The Hartree–Fock weight in HGeN, from energy moments

HGeN is linear, in the order H–Ge–N along z. It has Ge–H = 1.53 Å and Ge–N = 1.64 Å. Ĥ is the Coulomb Hamiltonian of 10 electrons (30 more are frozen) in 9 orbitals: 8σ² 9σ² 10σ² 4π⁴ of Hartree–Fock (RHF) in cc-pVDZ, and the 4 virtual combinations closest to the STO-3G space. Its rounded integrals define a finite-basis problem, not the continuum one. Energies are in mEh, with totals counted from E(RHF) = −2130.198 Eh. The Fock levels are 8σ −1010 (70% on N), 9σ −674 (55% on Ge), 10σ −447 (68% on N), 4π −359 (62% on N), 11σ 151 (39% on Ge), 5π 168 (62% on Ge) and 12σ 726 (58% on Ge). Percentages are uncertified weights of orbitals on atoms and, below, of vectors in excitations i → a of the RHF determinant (only the largest are listed).

ψ is the lowest of 1436 ¹A₁ states (in C₂v), with energy E₀. Bound w = |⟨Φ|ψ⟩|², for the RHF determinant Φ, from its Lanczos coefficients a_k (diagonal) and b_k, which encode its energy moments, and a sharp floor under the second level. Bounds are rounded outwards. Widths are taken from the printed bounds; other table entries, intermediate steps and diagnostics use unrounded values.

As exceptions, (V/D)², the share of the variance and the share of the slack come from the printed numbers.

The second ¹A₁ level (89% 4π → 5π), rounded down, is β = 87. A verified Cholesky factorization of Ĥ − β plus a rank-one term proves that only ψ lies below it (this step needs the whole matrix, and is not timed below). So w is Φ's whole weight below 87. These are the heaviest excitations in ψ, each with the norm V and mean energy D of its part of ĤΦ, and the first-order weight (V/D)² (all uncertified):
excitation | coupling V | energy D | (V/D)² | weight in ψ
4π² → 5π² | 265 | 930 | 0.081 | 0.062
10σ 4π → 11σ 5π | 203 | 1023 | 0.039 | 0.023
10σ² → 11σ² | 88 | 845 | 0.011 | 0.0089
9σ 4π → 11σ 5π | 49 | 817 | 0.0036 | 0.0045
9σ² → 11σ² | 77 | 1101 | 0.0049 | 0.0039

Their V² make up 63% of the variance, b₁² = 451.13². With a₁ = 0, Cantelli's inequality gives w ≥ 87²/(87² + 451.13²) ≈ 0.035. Next, a₂ = 1536.46, so the Ritz values are 768.23 ∓ √(768.23² + 451.13²) = −122.67 and 1659.13. As E₀ is below the first, averaging (Ĥ − 1659.13)² in Φ gives w ≤ (451.13² + 1659.13²)/1781.80² ≈ 0.932 (Gauss). For the other side, the pivots of the Lanczos matrix minus β start from d₁ = −87, with d₂ = 1536.46 − 87 + 451.13²/87 = 3788.8. Closing the chain with a* = β + b₂²/d₂ = 87 + 887.49²/3788.8 = 294.9 makes β an eigenvalue, with the levels −332.2, 87 and 2076.5 (Gauss–Radau) and the lowest eigenvector (1, −0.7364, 1.0422). No spectrum with these moments has less weight below β (Chebyshev–Markov–Stieltjes), so w ≥ 1/(1 + 0.7364² + 1.0422²) ≈ 0.380.

Repeating this for 10 steps (25 ms to find a_k and b_k), the lowest levels also enclose E₀ (Lehmann, Ritz). The last column uses the uncertified w = 0.8563:
k | a_k | b_k | d_k | a* | E₀ ≥ | E₀ ≤ | w ≥ | w ≤ | width/(1 − w)
1 | 0 | 451 | −87 | −2252 | −2339.4 | 0 | 0.035 | 1 | 6.7
2 | 1536 | 887 | 3789 | 295 | −332.2 | −122.6 | 0.380 | 0.932 | 3.8
3 | 2514 | 1367 | 2219 | 929 | −203.3 | −146.7 | 0.646 | 0.895 | 1.7
4 | 3658 | 2051 | 2729 | 1628 | −174.7 | −153.2 | 0.760 | 0.880 | 0.84
5 | 4751 | 2631 | 3122 | 2304 | −165.8 | −155.8 | 0.807 | 0.872 | 0.45
6 | 5687 | 2625 | 3383 | 2124 | −161.7 | −157.1 | 0.833 | 0.867 | 0.24
7 | 4307 | 1968 | 2184 | 1861 | −160.2 | −158.0 | 0.844 | 0.862 | 0.13
8 | 4016 | 1985 | 2155 | 1916 | −159.6 | −158.4 | 0.8494 | 0.8591 | 0.068
9 | 4496 | 1937 | 2580 | 1542 | −159.14 | −158.68 | 0.8529 | 0.8577 | 0.033
10 | 3378 | 1283 | 1836 | 983 | −158.95 | −158.78 | 0.8549 | 0.8568 | 0.013

At k = 3, 84% of the slack is in the lower bound, whose spectrum puts 0.29 at 87. The true second level has no weight, and the heaviest excited levels have 0.023 at 229 (74% 4π² → 5π²), 0.0080 at 716 (15% 10σ → 12σ) and 0.011 at 836 (16% 9σ² → 11σ²), uncertified. Lowering β to −36 or −110 would leave w ≥ 0.332 or 0.037. Knowing E₀ = −158.83 would give Eckart's w ≥ 87/245.83 ≈ 0.353, and Gordon's w ≤ 1/(1 + (158.83/451.13)²) ≈ 0.890, and then [0.763, 0.869] at k = 2, [0.829, 0.863] at k = 3 and [0.845, 0.860] at k = 4.

Varying Ge–N, with new orbitals each time:
Ge–N | b₁ | a₂ | b₂ | β | w ≥ (Cantelli) | w at k = 2 | w later | heaviest excitation
1.40 Å | 423 | 1636 | 885 | 159 | 0.123 | [0.547, 0.945] | [0.8899, 0.8947] at k = 8 | 4.5% 4π² → 5π²
1.64 Å | 451 | 1536 | 887 | 87 | 0.035 | [0.380, 0.932] | [0.8529, 0.8577] at k = 9 | 6.2% 4π² → 5π²
1.90 Å | 447 | 1367 | 885 | −4 | none | [0.150, 0.919] | [0.7713, 0.7755] at k = 12 | 7.5% 4π² → 5π²
2.20 Å | 356 | 1115 | 807 | −60 | none | [0.014, 0.922] | [0.5452, 0.5495] at k = 16 | 11% 10σ 4π → 5π 11σ
2.60 Å | 294 | 1017 | 676 | −90 | none | [0, 0.934] | [0.3423, 0.3475] at k = 20 | 21% 10σ 4π → 5π 11σ

So w falls at each step from 1.40 Å to 2.60 Å.